Be³⁺ in a spherical cavity with a harmonic potential and a Robin wall: local-energy bounds

In atomic units, H = −½∇² − 4/r + 32r² acts in the 3D continuum region r < 0.5, with ∂ψ/∂r = −0.25ψ at r = 0.5. Bound E, the lowest level with ℓ = 0, from both sides. Levels are counted within that sector.

Bounds are rounded outwards (lower ones down, upper ones up). Gaps come from the printed numbers.

Put r = ½x and write the radial function as f(x). On 0 < x < 1,
  Hf = [−2x f″ − 4f′ − (8 − 8x³)f]/x.
The boundary condition is f′(1) = −(1/8)f(1). If f > 0 inside, E lies between the extremes of the local energy e = Hf/f (Barta). For e to stay finite, f needs f′(0) = −2f(0) (the cusp).

For f = a₀ + a₁x + a₂x² that means 2a₀ + a₁ = 0 and a₀ + 9a₁ + 17a₂ = 0, so f = 1 − 2x + x². It has a multiple zero at an end, and gives no two-sided bound.

Degree 4 allows:
  f = 35 − 70x + 70x² − 37x³ + 10x⁴,
  f′ = −70 + 140x − 111x² + 40x³,
  f″ = 140 − 222x + 120x²,
  x·Hf = −280x + 328x² + 176x³ − 640x⁴ + 560x⁵ − 296x⁶ + 80x⁷,
  e = (−280 + 328x + 176x² − 640x³ + 560x⁴ − 296x⁵ + 80x⁶)/(35 − 70x + 70x² − 37x³ + 10x⁴).
Expand both polynomials in x^j(1 − x)^(6 − j):
j | numerator | denominator | ratio
0 | −280 | 35 | −8.00
1 | −1352 | 140 | −9.66
2 | −2384 | 245 | −9.73
3 | −2256 | 243 | −9.28
4 | −1224 | 144 | −8.50
5 | −432 | 49 | −8.82
6 | −72 | 8 | −9.00
The denominators are positive, so f has no other zero and e is a weighted mean of the ratios. Rows 2 and 0, rounded outwards, prove −9.74 ≤ E ≤ −8.00. Subdivision sharpens that to −9.33 ≤ E ≤ −8.00, with e least near x = 0.40.

Degree 6 does better:
  f = 35 − 70x + 73x² − 49x³ + 28x⁴ − 12x⁵ + 3x⁶,
  f′ = −70 + 146x − 147x² + 112x³ − 60x⁴ + 18x⁵,
  f″ = 146 − 294x + 336x² − 240x³ + 90x⁴,
  x·Hf = −316x + 592x² − 448x³ − 64x⁴ + 428x⁵ − 416x⁶ + 224x⁷ − 96x⁸ + 24x⁹,
  e = (−316 + 592x − 448x² − 64x³ + 428x⁴ − 416x⁵ + 224x⁶ − 96x⁷ + 24x⁸)/(35 − 70x + 73x² − 49x³ + 28x⁴ − 12x⁵ + 3x⁶).
Expand both polynomials in x^j(1 − x)^(8 − j):
j | numerator | denominator | ratio
0 | −316 | 35 | −9.029
1 | −1936 | 210 | −9.219
2 | −5152 | 563 | −9.151
3 | −8016 | 879 | −9.119
4 | −8012 | 878 | −9.125
5 | −5280 | 580 | −9.103
6 | −2232 | 250 | −8.928
7 | −576 | 65 | −8.862
8 | −72 | 8 | −9.000
Rows 1 and 7, rounded outwards, prove −9.220 ≤ E ≤ −8.861. Subdivision sharpens that to −9.147 ≤ E ≤ −8.941, with e least near x = 0.27.

The next level in the sector is Δ ≈ 29.0 higher. Polynomials fitted to flatten e about a numerical solution's energy, checked exactly, give:
degree | lower | upper | gap/Δ | seconds
4 | −9.48 | −8.47 | 0.035 | 0.006
6 | −9.063 | −9.031 | 0.0011 | 0.01
8 | −9.04777 | −9.04746 | 1.1e-5 | 0.01
10 | −9.0476175 | −9.0476134 | 1.4e-7 | 0.02

At E ≈ −9.048 the eigenfunction's series begins 1 − 2x + 2.09x² − 1.45x³ + 0.962x⁴ − 0.614x⁵, and f/35 begins 1 − 2x + 2.09x² − 1.4x³ + 0.8x⁴ − 0.343x⁵. The printed f of degree 6 has ⟨r⟩ ≈ 0.3098, against 0.3092 for the eigenfunction (both uncertified). Its bounds are 0.0071 Δ apart, while its mean energy is only 6.4e-6 Δ above E (from unrounded values).

Local-energy bounds on the lowest level at four values of ℓ:
ℓ | lower | upper
0 | −9.048 | −9.047
1 | 3.892 | 3.893
2 | 18.927 | 18.928
3 | 38.142 | 38.143
So E lies below every level of ℓ = 1, 2 and 3.